Stability against breakup of charges (−1, −2, −3, +6) of masses (10, 10, 3, 1)

Four point charges move in continuous three-dimensional space, with H = Σ pᵢ²/2mᵢ + Σᵢ<ⱼ qᵢqⱼ/rᵢⱼ and ħ = 1. Particles 1 to 4 have charges −1, −2, −3, +6 and masses 10, 10, 3, 1. E is the bottom of the spectrum, at zero total momentum. Labels such as 14 name groups of particles. Is there a bound state, and by how much?

All bounds are rounded outwards (lower ones down, upper ones up). Percentages come from the printed numbers and, except the first trial function's, are rounded down.

By the HVZ theorem the continuum starts at the lowest breakup into two fragments. A trial energy proves binding only against lower bounds on those. A fragment with no attraction counts as 0, and a pair with attraction −g/r and ν = 1/mᵢ + 1/mⱼ has −g²/(2ν). Triples are bounded below by a verified local energy (Barta) or by their pairs. Upper bounds come from Gaussians or from their own breakups. Rounded outwards:
14: g = 6, ν = 1.1, energy [−16.364, −16.363]
24: g = 12, ν = 1.1, energy [−65.455, −65.454]
34: g = 18, ν = 4/3, energy −121.5
124: [−84.642, −84.488], at least 29% below its pair 24
134: [−132.105, −131.781], at least 8.4% below its pair 34
234: [−161.214, −160.755], at least 32% below its pair 34

The breakups are:
fragments | their charges | energy
234 + 1 | +1, −1 | [−161.214, −160.755]
134 + 2 | +2, −2 | [−132.105, −131.781]
12 + 34 | −3, +3 | −121.5
124 + 3 | +3, −3 | [−84.642, −84.488]
13 + 24 | −4, +4 | [−65.455, −65.454]
14 + 23 | +5, −5 | [−16.364, −16.363]
123 + 4 | −6, +6 | 0
The lowest is 234 + 1. If the lowest breakup has oppositely charged fragments, their 1/r tail binds them. Here every breakup is of that type. So the system is bound whatever a trial function gives.

A first trial function is exp(−Σ aᵢⱼrᵢⱼ²), with a₁₄ = 0.27, a₂₄ = 15, a₃₄ = 48 and the rest zero. Its kinetic energy is (3/2)Σaν ≈ (3/2)(0.27 × 1.1 + 15 × 1.1 + 48 × 4/3) ≈ 121.2. Each ⟨1/r⟩ is √(8/(πΩ)), where Ω is the pair's resistance in a network of conductances aᵢⱼ: Ω₁₂ = 3.770, Ω₁₃ = 3.725, Ω₁₄ = 3.704, Ω₂₃ = 0.08750, Ω₂₄ = 0.06667, Ω₃₄ = 0.02083. The potential energy is 2 × 0.8219 + 3 × 0.8268 − 6 × 0.8292 + 6 × 5.395 − 12 × 6.180 − 18 × 11.06 ≈ −241.7. The total, about −120.5, is 25% short of −161.214.

Sums of such Gaussians, with every aᵢⱼ locally optimized as a random search adds terms, under a growing cap on their widths, give in ball arithmetic the upper bounds U. Margins are relative, and rounded down.
Gaussians | U | margin below −161.214 | below −160.755 (no proof) | seconds
1 | −135.0 | −16.3% | −16.1% | 0.03
3 | −156.7 | −2.81% | −2.53% | 0.09
8 | −162.1 | 0.549% | 0.836% | 0.3
20 | −163.259 | 1.26% | 1.55% | 1
60 | −163.545 | 1.44% | 1.73% | 2.6
200 | −163.572 | 1.46% | 1.75% | 9.7

U first passes −161.214 with eight Gaussians. The system is bound, by at least 2.35. A separate splitting of H into triples gives E ≥ −168.32, so the binding energy is at most 7.57.

In the last trial state (⟨1/r⟩ is rounded so as to raise the energy, and ⟨r⟩ is uncertified):
pairs | qᵢqⱼ | ⟨1/r⟩ | ⟨r⟩ | ⟨r⟩ of the pair alone
12 | +2 | 4.6125 | 0.291 | –
13 | +3 | 4.5579 | 0.300 | –
14 | −6 | 4.8800 | 0.296 | 0.275
23 | +6 | 8.6304 | 0.147 | –
24 | −12 | 10.996 | 0.133 | 0.138
34 | −18 | 13.366 | 0.112 | 0.111